Example 1. Bounds on the energy as Ga–Cl3 changes: the radical Cl₂Ga (SMILES [Cl][Ga][Cl]), in 6-31G

The radical Cl₂Ga (SMILES [Cl][Ga][Cl], with its heavy atoms numbered from the left). Its nuclei are fixed at these points, in Å:
Cl1 0.632 −1.843 0
Ga −0.567 −0.035 0
Cl3 0.402 1.907 0
We keep 17 electrons in 29 localized ROHF/6-31G orbitals of the doublet, and freeze 48 core electrons. They are 8 filled, 1 half filled, 3 empty valence and 17 outer. We vary Ga–Cl3, and find the orbitals anew at each point.

At each point H is the Hamiltonian in those orbitals, defined by its integrals rounded to doubles, and E₀ is its lowest doublet energy, in this finite basis and not the continuum. Energies are in millihartree, measured from −2841.94269 hartree. Hartree–Fock means the solution that our iterations reach, which need not be the lowest. Bounds are proved, rounding errors included, and other numbers are only computed. The bounds are rounded outwards, and the windows between them come from the printed numbers. A solve can stop short of its optimum, usually by under 0.1 millihartree, so two solves of the same program can differ slightly.

A lower bound L comes from a semidefinite program that writes H − L as a sum of squares, plus terms that vanish at this electron number and spin. The P, Q and G conditions supply the squares O†O in which O is a sum of terms a_p a_q (P), of terms a†_p a†_q (Q), or of terms a†_p a_q and a constant (G). The T2′ condition supplies (C + u)†(C + u) + (C + v)(C + v)†, whose three-body parts cancel. Here C is a sum of cubic terms a†_p a_q a_r, and u and v are sums of single annihilators. The T1 condition supplies C†C + CC† with C a sum of terms a_p a_q a_r. We take the state with S_z = S, and call cubic terms doublet or quartet as they change S_z by ½ or 3/2. The quartet part of T2′ has no u or v, so it is plain T2. The dual program minimizes the energy over one- and two-electron density matrices that give the vanishing terms a zero mean and no allowed square a negative one. No real state need have these relaxed density matrices. A square's mean is a quadratic form in its coefficients, so each condition says that this form's matrix has no negative eigenvalue. To write it, we normal-order the terms with respect to Hartree–Fock, and count distinct products of spin-orbital operators as orthonormal.

In the tables of lower bounds, each row adds its own conditions to P, Q and G. T2′ there means its doublet part. Some rows restrict the index triples pqr of C, but not u and v. Occupied means filled or half filled in Hartree–Fock, and outer orbitals are the empty ones beyond the valence shells. Before the bound comes the lowest eigenvalue of the added matrix at the relaxed density matrices of P, Q and G, in thousandths. A negative eigenvalue is a violation, and any above −0.05 is shown as 0. The charge is the net charge of Cl3, from intrinsic atomic orbitals (built on a minimal ANO-RCC basis), with each outer orbital counted on its own atom.

Upper bounds come from selected-CI trial states of up to about a million determinants. For each state we try two or more choices of orbitals and starting point, suggested by a rough solve with the whole T2′ doublet, and keep the most promising. The number in brackets after each upper bound is the state's second-order perturbation correction, which estimates how far the bound is from the truth, unless the search has missed a lower state. Where a second-order correction has too many terms to sum, we estimate it from a random sample of them. After the rough solve, each solve starts near the trial state's density matrices or from an earlier solution, so a relaxed value that hardly affects the lower bound can stay too close to the trial state's.

To gauge the correlation, we look at some of the strongest pair excitations, which move both electrons of a filled orbital i to an empty one a. Each couples to Hartree–Fock by K = (ia|ia) and lies Δ above it, so mixing in that one alone changes the energy by Δ/2 − √(Δ²/4 + K²). We also test some standard approximations, for the same H, against the bounds, and round them towards the bounds. The Hartree–Fock and coupled-cluster equations have several solutions, and we give the ones that our iterations reach. Our Hartree–Fock solution need not be the lowest, and the approximations' errors depend on it. A leading U means that the method starts from unrestricted Hartree–Fock. Such a method mixes spins, so it may describe a lower state of another spin. We seek an unrestricted Hartree–Fock solution from ten random starts, go on with the most promising, and give it wherever it converges to more than 0.1 below the restricted one. We discard a search that doesn't converge, even if it has already gone far lower.

At 2.17 Å.
Hartree–Fock gives 0.0, and unrestricted −1.3 with ⟨S²⟩ = 0.76.
Pair excitations: pz(Cl3) → outer pz(Cl3) has K = 68 and Δ = 1670, which give −2.8; σ(Ga–Cl3) → σ*(Ga–Cl3) has K = 60 and Δ = 1438, which give −2.5.
Approximations: MP2 −105.2, CCSD −120.6, CCSD(T) −123.7, UMP2 −105.4, UCCSD −120.6, UCCSD(T) −123.7.
The trial state has the natural occupations …, 1.97, 1.97, 1.00, 0.03, 0.03, … and the charge −0.27, and gives E₀ ≤ −123.0 (−1.2).
conditions | T2′ triples | lowest eigenvalue | E₀ ≥ | window | relaxed charge
P, Q and G alone | 0 | – | −158.6 | 35.6 | −0.23
T1 | – | −10.6 | −145.1 | 22.1 | −0.24
T2′ with at least two indices occupied | 5589 | −17.9 | −136.6 | 13.6 | −0.25
T2′ with no outer index | 1728 | −17.5 | −153.9 | 30.9 | −0.24
T2′ in full | 24389 | −31.7 | −125.2 | 2.2 | −0.26
Too high: MP2 by at least 17.8, CCSD by at least 2.4, UMP2 by at least 17.6 and UCCSD by at least 2.4. Between the bounds or within 0.1 of them: CCSD(T) and UCCSD(T).

At 2.45 Å, where the nuclei that differ from the full geometry above are at Cl3 0.528 2.158 0.
Hartree–Fock gives 6.6, and unrestricted 4.2 with ⟨S²⟩ = 0.77.
Pair excitations: σ(Ga–Cl3) → σ*(Ga–Cl3) has K = 59 and Δ = 1083, which give −3.2; pz(Cl3) → outer pz(Cl3) has K = 71 and Δ = 1623, which give −3.1.
Approximations: MP2 −102.1, CCSD −118.7, CCSD(T) −122.1, UMP2 −102.2, UCCSD −118.8, UCCSD(T) −122.1.
The trial state has the natural occupations …, 1.97, 1.96, 1.00, 0.04, 0.03, … and the charge −0.32, and gives E₀ ≤ −121.6 (−1.1).
conditions | T2′ triples | lowest eigenvalue | E₀ ≥ | window | relaxed charge
P, Q and G alone | 0 | – | −157.5 | 35.9 | −0.28
T1 | – | −12.1 | −143.7 | 22.1 | −0.29
T2′ with at least two indices occupied | 5589 | −20.5 | −135.8 | 14.2 | −0.29
T2′ with no outer index | 1728 | −21.3 | −152.5 | 30.9 | −0.29
T2′ in full | 24389 | −36.0 | −123.9 | 2.3 | −0.32
Too high: MP2 by at least 19.5, CCSD by at least 2.9, UMP2 by at least 19.4 and UCCSD by at least 2.8. Between the bounds or within 0.1 of them: CCSD(T) and UCCSD(T).

At 2.80 Å, where the nuclei that differ from the full geometry above are at Cl3 0.683 2.471 0.
Hartree–Fock gives 34.8, and unrestricted 28.0 with ⟨S²⟩ = 0.82.
Pair excitations: σ(Ga–Cl3) → σ*′(Ga–Cl3) has K = 53 and Δ = 791, which give −3.5; pz(Cl3) → outer pz(Cl3) has K = 73 and Δ = 1586, which give −3.4.
Approximations: MP2 −78.5, CCSD −97.2, CCSD(T) −101.1, UMP2 −76.8, UCCSD −97.8, UCCSD(T) −101.0.
The trial state has the natural occupations …, 1.97, 1.93, 1.01, 0.05, 0.03, … and the charge −0.32, and gives E₀ ≤ −100.7 (−1.0).
conditions | T2′ triples | lowest eigenvalue | E₀ ≥ | window | relaxed charge
P, Q and G alone | 0 | – | −137.5 | 36.8 | −0.28
T1 | – | −13.1 | −123.4 | 22.7 | −0.29
T2′ with at least two indices occupied | 5589 | −19.5 | −116.2 | 15.5 | −0.30
T2′ with no outer index | 1728 | −23.8 | −132.3 | 31.6 | −0.29
T2′ in full | 24389 | −38.8 | −103.2 | 2.5 | −0.32
Too high: MP2 by at least 22.2, CCSD by at least 3.5, UMP2 by at least 23.9 and UCCSD by at least 2.9. Between the bounds or within 0.1 of them: CCSD(T) and UCCSD(T).

At 3.30 Å, where the nuclei that differ from the full geometry above are at Cl3 0.907 2.918 0.
Hartree–Fock gives 45.4, and unrestricted 43.4 with ⟨S²⟩ = 0.80.
Pair excitations: s(Ga) → pz(Ga) has K = 64 and Δ = 510, which give −7.9; s(Ga) → p(Ga) has K = 64 and Δ = 531, which give −7.6.
Approximations: MP2 −51.4, CCSD −75.5, CCSD(T) −78.1, UMP2 −52.4, UCCSD −75.6, UCCSD(T) −78.2.
The trial state has the natural occupations …, 1.97, 1.91, 1.00, 0.05, 0.04, … and the charge −0.13, and gives E₀ ≤ −77.8 (−0.86).
conditions | T2′ triples | lowest eigenvalue | E₀ ≥ | window | relaxed charge
P, Q and G alone | 0 | – | −114.5 | 36.7 | −0.16
T1 | – | −12.7 | −99.6 | 21.8 | −0.13
T2′ with at least two indices occupied | 5589 | −20.4 | −93.4 | 15.6 | −0.17
T2′ with no outer index | 1728 | −23.7 | −110.0 | 32.2 | −0.16
T2′ in full | 24389 | −40.4 | −81.0 | 3.2 | −0.15
Too high: MP2 by at least 26.4, CCSD by at least 2.3, UMP2 by at least 25.4 and UCCSD by at least 2.2. Between the bounds or within 0.1 of them: CCSD(T) and UCCSD(T).

At 3.85 Å, where the nuclei that differ from the full geometry above are at Cl3 1.152 3.41 0.
Hartree–Fock gives 44.6, and unrestricted 44.3 with ⟨S²⟩ = 0.75.
Pair excitations: s(Ga) → pz(Ga) has K = 67 and Δ = 479, which give −9.2; s(Ga) → p(Ga) has K = 67 and Δ = 488, which give −9.0.
Approximations: MP2 −49.3, CCSD −70.9, CCSD(T) −72.9, UMP2 −49.5, UCCSD −70.9, UCCSD(T) −72.9.
The trial state has the natural occupations …, 1.98, 1.91, 1.00, 0.04, 0.04, … and the charge 0.00, and gives E₀ ≤ −72.8 (−0.32).
conditions | T2′ triples | lowest eigenvalue | E₀ ≥ | window | relaxed charge
P, Q and G alone | 0 | – | −107.0 | 34.2 | −0.07
T1 | – | −13.8 | −93.0 | 20.2 | −0.02
T2′ with at least two indices occupied | 5589 | −18.2 | −87.0 | 14.2 | −0.07
T2′ with no outer index | 1728 | −20.6 | −103.6 | 30.8 | −0.06
T2′ in full | 24389 | −37.1 | −76.0 | 3.2 | −0.06
Too high: MP2 by at least 23.5, CCSD by at least 1.9, UMP2 by at least 23.3 and UCCSD by at least 1.9. Between the bounds or within 0.1 of them: CCSD(T) and UCCSD(T).

At 4.60 Å, where the nuclei that differ from the full geometry above are at Cl3 1.488 4.081 0.
Hartree–Fock gives 44.0, and unrestricted 43.8 with ⟨S²⟩ = 0.75.
Pair excitations: s(Ga) → pz(Ga) has K = 67 and Δ = 474, which give −9.3; s(Ga) → p(Ga) has K = 67 and Δ = 477, which give −9.2.
Approximations: MP2 −49.4, CCSD −70.8, CCSD(T) −72.8, UMP2 −49.5, UCCSD −70.8, UCCSD(T) −72.8.
The trial state has the natural occupations …, 1.98, 1.91, 1.00, 0.04, 0.04, … and the charge 0.00, and gives E₀ ≤ −72.8 (−0.21).
conditions | T2′ triples | lowest eigenvalue | E₀ ≥ | window | relaxed charge
P, Q and G alone | 0 | – | −104.4 | 31.6 | −0.06
T1 | – | −12.9 | −91.3 | 18.5 | −0.01
T2′ with at least two indices occupied | 5589 | −14.4 | −85.6 | 12.8 | −0.05
T2′ with no outer index | 1728 | −19.0 | −101.7 | 28.9 | −0.05
T2′ in full | 24389 | −34.4 | −75.5 | 2.7 | −0.04
Too high: MP2 by at least 23.4, CCSD by at least 2.0, UMP2 by at least 23.3 and UCCSD by at least 2.0. Between the bounds or within 0.1 of them: CCSD(T) and UCCSD(T).

The best bounds put the energy relative to 2.17 Å in these intervals.
point | at least | at most
2.45 Å | −0.9 | 3.6
2.80 Å | 19.8 | 24.5
3.30 Å | 42.0 | 47.4
3.85 Å | 47.0 | 52.4
4.60 Å | 47.5 | 52.4
They prove that the lowest of these points is 2.17 Å or 2.45 Å, but don't decide which.

Example 2. Bounds on the energy as F–Ge changes: the radical FGeH₂ (SMILES [F][GeH2]), in 6-31G

The definitions and methods carry over from above, with every symbol now referring to this example.

The radical FGeH₂ (SMILES [F][GeH2]). Its nuclei are fixed at these points, in Å:
F −1.418 0.022 0
Ge 0.364 −0.061 0
H3 0.563 0.876 −1.278
H4 0.563 0.876 1.278
We keep 13 electrons in 25 localized ROHF/6-31G orbitals of the doublet, and freeze 30 core electrons. They are 6 filled, 1 half filled, 3 empty valence and 15 outer. We vary F–Ge, and find the orbitals anew at each point.

Energies are in millihartree, measured from −2175.57485 hartree.

The charge is the net charge of F, from intrinsic atomic orbitals (built on a minimal ANO-RCC basis), with each outer orbital counted on its own atom.

Our Hartree–Fock solution need not be the lowest, and the approximations' errors depend on it.

At 1.78 Å.
Hartree–Fock gives 0.0, and unrestricted −0.9 with ⟨S²⟩ = 0.75.
Pair excitations: σ(Ge–H4) → σ*(Ge–H4) has K = 108 and Δ = 1191, which give −9.7; pz(F) → outer pz(F) has K = 177 and Δ = 3261, which give −9.6.
Approximations: MP2 −171.7, CCSD −185.3, CCSD(T) −188.0, UMP2 −171.8, UCCSD −185.3, UCCSD(T) −188.0.
The trial state has the natural occupations …, 1.96, 1.96, 1.00, 0.04, 0.03, … and the charge −0.51, and gives E₀ ≤ −188.3 (−0.60).
conditions | T2′ triples | lowest eigenvalue | E₀ ≥ | window | relaxed charge
P, Q and G alone | 0 | – | −224.6 | 36.3 | −0.47
T1 | – | −14.5 | −210.6 | 22.3 | −0.48
T2 quartet | – | −13.8 | −211.9 | 23.6 | −0.48
T2′ with q and r occupied | 1225 | −14.5 | −208.6 | 20.3 | −0.48
T2′ with no outer index | 1000 | −22.7 | −216.7 | 28.4 | −0.48
T2′ in full | 15625 | −34.5 | −190.0 | 1.7 | −0.51
Too high: MP2 by at least 16.6, CCSD by at least 3.0, CCSD(T) by at least 0.3, UMP2 by at least 16.5, UCCSD by at least 3.0 and UCCSD(T) by at least 0.3.

At 2.05 Å, where the nuclei that differ from the full geometry above are at F −1.683 0.034 0.
Hartree–Fock gives 24.9, and unrestricted 24.0 with ⟨S²⟩ = 0.75.
Pair excitations: pz(F) → outer pz(F) has K = 180 and Δ = 3198, which give −10.1; σ(Ge–H4) → σ*(Ge–H4) has K = 109 and Δ = 1176, which give −10.0.
Approximations: MP2 −154.1, CCSD −168.0, CCSD(T) −171.5, UMP2 −154.3, UCCSD −168.0, UCCSD(T) −171.5.
The trial state has the natural occupations …, 1.95, 1.95, 1.01, 0.05, 0.03, … and the charge −0.50, and gives E₀ ≤ −172.1 (−0.52).
conditions | T2′ triples | lowest eigenvalue | E₀ ≥ | window | relaxed charge
P, Q and G alone | 0 | – | −211.3 | 39.2 | −0.45
T1 | – | −16.3 | −195.8 | 23.7 | −0.46
T2 quartet | – | −15.7 | −198.0 | 25.9 | −0.46
T2′ with q and r occupied | 1225 | −16.0 | −196.0 | 23.9 | −0.46
T2′ with no outer index | 1000 | −26.4 | −202.3 | 30.2 | −0.47
T2′ in full | 15625 | −38.5 | −173.9 | 1.8 | −0.50
Too high: MP2 by at least 18.0, CCSD by at least 4.1, CCSD(T) by at least 0.6, UMP2 by at least 17.8, UCCSD by at least 4.1 and UCCSD(T) by at least 0.6.

At 2.40 Å, where the nuclei that differ from the full geometry above are at F −2.034 0.05 0.
Hartree–Fock gives 80.7, and unrestricted 77.9 with ⟨S²⟩ = 1.02.
Pair excitations: σ(F–Ge) → σ*(F–Ge) has K = 104 and Δ = 978, which give −10.9; pz(F) → outer pz(F) has K = 182 and Δ = 3157, which give −10.5.
Approximations: MP2 −104.7, CCSD −119.3, CCSD(T) −124.6, UMP2 −80.2, UCCSD −119.3, UCCSD(T) −122.8.
The trial state has the natural occupations …, 1.95, 1.91, 1.01, 0.08, 0.03, … and the charge −0.46, and gives E₀ ≤ −125.5 (−0.45).
conditions | T2′ triples | lowest eigenvalue | E₀ ≥ | window | relaxed charge
P, Q and G alone | 0 | – | −169.2 | 43.7 | −0.41
T1 | – | −18.6 | −151.4 | 25.9 | −0.41
T2 quartet | – | −17.6 | −155.1 | 29.6 | −0.42
T2′ with q and r occupied | 1225 | −17.9 | −155.0 | 29.5 | −0.41
T2′ with no outer index | 1000 | −31.5 | −158.8 | 33.3 | −0.42
T2′ in full | 15625 | −43.6 | −128.2 | 2.7 | −0.45
Too high: MP2 by at least 20.8, CCSD by at least 6.2, CCSD(T) by at least 0.9, UMP2 by at least 45.3, UCCSD by at least 6.2 and UCCSD(T) by at least 2.7.

At 2.85 Å, where the nuclei that differ from the full geometry above are at F −2.483 0.071 0.
Hartree–Fock gives 142.1, and unrestricted 90.0 with ⟨S²⟩ = 1.07.
Pair excitations: σ(F–Ge) → σ*(F–Ge) has K = 95 and Δ = 752, which give −11.8; pz(F) → outer pz(F) has K = 184 and Δ = 3129, which give −10.8.
Approximations: MP2 −48.6, CCSD −67.3, CCSD(T) −78.4, UMP2 −34.5, UCCSD −70.2, UCCSD(T) −74.0.
The trial state has the natural occupations …, 1.95, 1.81, 1.04, 0.17, 0.03, … and the charge −0.31, and gives E₀ ≤ −78.0 (−0.49).
conditions | T2′ triples | lowest eigenvalue | E₀ ≥ | window | relaxed charge
P, Q and G alone | 0 | – | −129.3 | 51.3 | −0.30
T1 | – | −24.0 | −107.8 | 29.8 | −0.25
T2 quartet | – | −18.3 | −114.7 | 36.7 | −0.28
T2′ with q and r occupied | 1225 | −19.9 | −116.0 | 38.0 | −0.31
T2′ with no outer index | 1000 | −36.3 | −117.8 | 39.8 | −0.30
T2′ in full | 15625 | −48.6 | −85.5 | 7.5 | −0.30
Too high: MP2 by at least 29.4, CCSD by at least 10.7, UMP2 by at least 43.5, UCCSD by at least 7.8 and UCCSD(T) by at least 4.0. Between the bounds or within 0.1 of them: CCSD(T).

At 3.40 Å, where the nuclei that differ from the full geometry above are at F −3.033 0.097 0.
Hartree–Fock gives 194.3. Our unrestricted search doesn't converge to a solution more than 0.1 lower here, so we discard it, however low it has gone.
Pair excitations: pz(F) → outer pz(F) has K = 185 and Δ = 3111, which give −11.0; p(F) → outer py(F) has K = 182 and Δ = 3110, which give −10.6.
Approximations: MP2 −2.3, CCSD −50.4, CCSD(T) −56.7.
The trial state has the natural occupations …, 1.96, 1.92, 1.01, 0.06, 0.04, … and the charge 0.00, and gives E₀ ≤ −59.4 (−0.21).
conditions | T2′ triples | lowest eigenvalue | E₀ ≥ | window | relaxed charge
P, Q and G alone | 0 | – | −110.6 | 51.2 | −0.18
T1 | – | −35.0 | −89.0 | 29.6 | −0.04
T2 quartet | – | −17.8 | −97.0 | 37.6 | −0.14
T2′ with q and r occupied | 1225 | −18.4 | −97.5 | 38.1 | −0.21
T2′ with no outer index | 1000 | −34.3 | −100.3 | 40.9 | −0.15
T2′ in full | 15625 | −45.9 | −70.5 | 11.1 | −0.13
Too high: MP2 by at least 57.1, CCSD by at least 9.0 and CCSD(T) by at least 2.7.

At 4.15 Å, where the nuclei that differ from the full geometry above are at F −3.781 0.131 0.
Hartree–Fock gives 93.9, and unrestricted 91.5 with ⟨S²⟩ = 1.06.
Pair excitations: σ(Ge–H3) → σ*(Ge–H3) has K = 121 and Δ = 1087, which give −13.3; pz(F) → outer pz(F) has K = 180 and Δ = 3217, which give −10.0.
Approximations: MP2 −30.6, CCSD −56.4, CCSD(T) −57.5, UMP2 −28.9, UCCSD −56.3, UCCSD(T) −57.5.
The trial state has the natural occupations …, 1.96, 1.93, 1.00, 0.04, 0.04, … and the charge 0.00, and gives E₀ ≤ −57.8 (−0.03).
conditions | T2′ triples | lowest eigenvalue | E₀ ≥ | window | relaxed charge
P, Q and G alone | 0 | – | −103.6 | 45.8 | −0.14
T1 | – | −39.1 | −84.4 | 26.6 | −0.01
T2 quartet | – | −16.8 | −91.0 | 33.2 | −0.10
T2′ with q and r occupied | 1225 | −15.7 | −87.9 | 30.1 | −0.17
T2′ with no outer index | 1000 | −31.1 | −94.7 | 36.9 | −0.12
T2′ in full | 15625 | −41.0 | −66.7 | 8.9 | −0.11
Too high: MP2 by at least 27.2, CCSD by at least 1.4, CCSD(T) by at least 0.3, UMP2 by at least 28.9, UCCSD by at least 1.5 and UCCSD(T) by at least 0.3.

The best bounds put the energy relative to 1.78 Å in these intervals.
point | at least | at most
2.05 Å | 14.4 | 17.9
2.40 Å | 60.1 | 64.5
2.85 Å | 102.8 | 112.0
3.40 Å | 117.8 | 130.6
4.15 Å | 121.6 | 132.2
They prove that 1.78 Å is the lowest of these points.